Temple's inequality for a quartic-plus-sextic potential in three dimensions

A particle in three dimensions has H = −∇² + V with V = r⁶/5 + 2r⁴ (ħ²/2m = 1). E₀ is its lowest energy with angular momentum ℓ = 3. Enclose E₀ from the mean and variance of H in simple states, with a proved bound on the next level.

Bounds are rounded outwards (lower ones down, upper ones up), and energy variances are rounded up. Gaps and percentages come from the rounded numbers as printed.

Writing ψ = r³Yf(r), with Y a spherical harmonic, makes f a radial function in 9 dimensions, with ∇²f = f″ + 8f′/r and weight r⁸.

Let E₁ be the next level in this sector. The harmonic potential V₀ = 9r² has levels eₙ = 3(4n + 9). Since
  V − V₀ + 43/5 = r⁶/5 + 2r⁴ − 9r² + 43/5 = (1/5)r²(r² − 2)² + (14/5)(r² − 7/4)² + 1/40 ≥ 0
min–max gives E₁ ≥ 39 − 43/5 = 152/5.

If E₁ ≥ ρ, then (H − E₀)(H − ρ) ≥ 0, so a state of mean energy η < ρ and variance σ² gives Temple's bounds η − σ²/(ρ − η) ≤ E₀ ≤ η. Take ρ = 152/5.

For f = φ = e^(−3r²/2), (H − 27)f = (r⁶/5 + 2r⁴ − 9r²)φ. Averaging over the normalized φ², ⟨rⁿ⁺²⟩/⟨rⁿ⟩ = (n + 9)/6, so ⟨r²⟩ = 3/2, ⟨r⁴⟩ = 11/4, ⟨r⁶⟩ = 143/24, ⟨r⁸⟩ = 715/48, ⟨r¹⁰⟩ = 12155/288 and ⟨r¹²⟩ = 230945/1728. Then
  (f, (H − 27)f) = ⟨r⁶/5 + 2r⁴ − 9r²⟩ = 143/120 + 11/2 − 27/2 = −817/120
  ‖(H − 27)f‖² = ⟨r¹²/25 + 4r¹⁰/5 + 2r⁸/5 − 36r⁶ + 81r⁴⟩ = 46189/8640 + 2431/72 + 143/24 − 429/2 + 891/4 = 460669/8640
so η = 27 − 817/120 = 2423/120 and σ² = 460669/8640 − (817/120)² < 6.97. Thus E₀ ≥ 2423/120 − 6.97/(152/5 − 2423/120) > 19.50.

So 19.50 ≤ E₀ ≤ 20.20, a gap of 3.5% of the height above the bottom of the well. Numerically (uncertified) E₀ ≈ 20.004. On the same scale the lower bound misses it by 2.5%, and the upper by 0.98%. Weinstein's η − σ, which is first order in σ, gives only E₀ ≥ 17.55 for this state.